Zero-point isotope shift between ¹³³Cs¹²C and ¹³³Cs¹³C

The ⁴Σ⁻ state of ¹³³Cs¹²C, not rotating and with electron spin ignored, is modelled in cm⁻¹ on the whole line by

H = −1.85329 d²/dx² + V, V = 11860y² + 600y³ − 200y⁵, y = 1 − e⁻ˣ < 1.

Here x = 1.1(r − 2.769) for a bond length r in Å, and the reduced mass 11.0062 u gives the kinetic coefficient K = 1.85329. V was fitted to B3LYP/def2-TZVPP energies from 2.42 to 3.35 Å (rms error 2 cm⁻¹ about its unrounded minimum) and made to keep a single well outside that range; the rounded numbers define H.

For ¹³³Cs¹³C (reduced mass 11.8445 u) V is the same and K = 1.72213. With E(K) the lowest eigenvalue, bound Δ = E(1.85329) − E(1.72213), and the rms spread of r in ¹³³Cs¹²C. All claims are about this model, not about experiment.

Bounds, including derived ones and any figure marked "at least", are rounded outwards (lower ones down, upper ones up). Percentages of Δ come from the printed bounds, and ⟨V⟩ is the printed upper bound less the kinetic energy.

Sturm's theorem gives V ≥ 11469.7(y + 0.00043)² − 0.064, a Morse curve, so at each K used below

E(K) ≥ 1.00043√(11469.7K) − K/4 − 0.064.

This is 145.33 for ¹³³Cs¹²C and 140.10 for ¹³³Cs¹³C. The state exp(−px − be⁻ˣ) has kinetic energy Kp/2. For ¹³³Cs¹²C, p = 79.54 and b = 80 give 73.70534 and ⟨V⟩ ≈ 74.10904, so E ≤ 147.81438, with energy variance 0.5215. For ¹³³Cs¹³C, p = 82.54 and b = 83 give 71.07231 and ⟨V⟩ ≈ 71.43093, so E ≤ 142.50324, with energy variance 0.4727. From V ≥ 11480(y + 0.001)² − 1, the next levels are at least 432.8 and 417.3. Temple's inequality subtracts 0.5215/284.99 and 0.4727/274.80, leaving the lower bounds 147.81254 and 142.50151.

Subtracting gives 2.8 ≤ Δ ≤ 7.8 with the Morse bound. But H is linear in K, so E(K) is concave, and the slope Δ/0.13116 lies between those of chords reaching a distance h further out on either side, to fictitious masses. Errors in E are then multiplied by 0.13116/h, while curvature costs more as h grows. With h = 0.9, the Morse formula gives E(2.75329) ≥ 177.03 and E(0.82213) ≥ 96.87, so

(177.03 − 147.81438)/0.9 ≤ Δ/0.13116 ≤ (142.50324 − 96.87)/0.9, or 4.2 ≤ Δ ≤ 6.7.

The table repeats this with three grades of bound on E, each also calculated at the fictitious masses. The last multiplies the trial state by a sextic in y (4 ms per mass), which gives [147.8137891, 147.8137892] and [142.5026928, 142.5026929] for the two real ones.

Δ from | Morse | Temple | Temple, 7 functions
subtraction | [2.8, 7.8] | [5.3093, 5.3129] | [5.3110962, 5.3110964]
h = 0.9 | [4.2, 6.7] | [4.6, 6.5] | [4.6, 6.5]
h = 0.3 | [3.8, 6.7] | [5.01, 5.68] | [5.01, 5.68]
h = 0.07 | [0.4, 9.9] | [5.16, 5.48] | [5.16, 5.47]
h = 0.02 | [−12, 22] | [5.18, 5.44] | [5.20, 5.43]
h = 0.003 | [−104, 111] | [5.12, 5.49] | [5.21, 5.42]

With the Morse bound, chords at h = 0.9 narrow the width from 94% of Δ to 47%. With Temple's, subtraction (0.068% of Δ) beats the best chords (4.9%, at h = 0.02). With 7 functions, subtraction (3.8×10⁻⁶% of Δ) beats the best chords (4.0%, at h = 0.003). The table's best ends give 5.3110962 ≤ Δ ≤ 5.3110964 cm⁻¹. The harmonic rule √11860·(√1.85329 − √1.72213) = 5.34242 is too high by at least 0.031; less the Morse term 0.13116/4 it is 5.30963, too low by at least 0.0014.

The slope dE/dK is ⟨−d²/dx²⟩. Chords to K = 1.85329 ± 0.002, with 11 functions, put it between 39.7485 and 39.7702, so Heisenberg's inequality gives Var x ≥ 1/(4·39.7702). In the other direction, the sum rule Σₙ(Eₙ − E₀)|x₀ₙ|² = 1.85329 gives Var x ≤ 1.85329/(E₁ − E₀). From V ≥ 11500(y + 0.002)² − 2, E₂ ≥ 717, and Lehmann's method with 10 functions proves E₁ − E₀ ≥ 293.066. Dividing by the scale 1.1 Å⁻¹, the rms spread of r in ¹³³Cs¹²C lies in [7.207, 7.230] pm. A grid solution has 7.219 pm, with 0.57% of the sum rule beyond n = 1 (both uncertified). The harmonic value 7.1872 pm is too low by at least 0.019 pm.

Gaps and ratios use the printed bounds unless stated. Intermediate decimals and uncertified values are each rounded from full precision.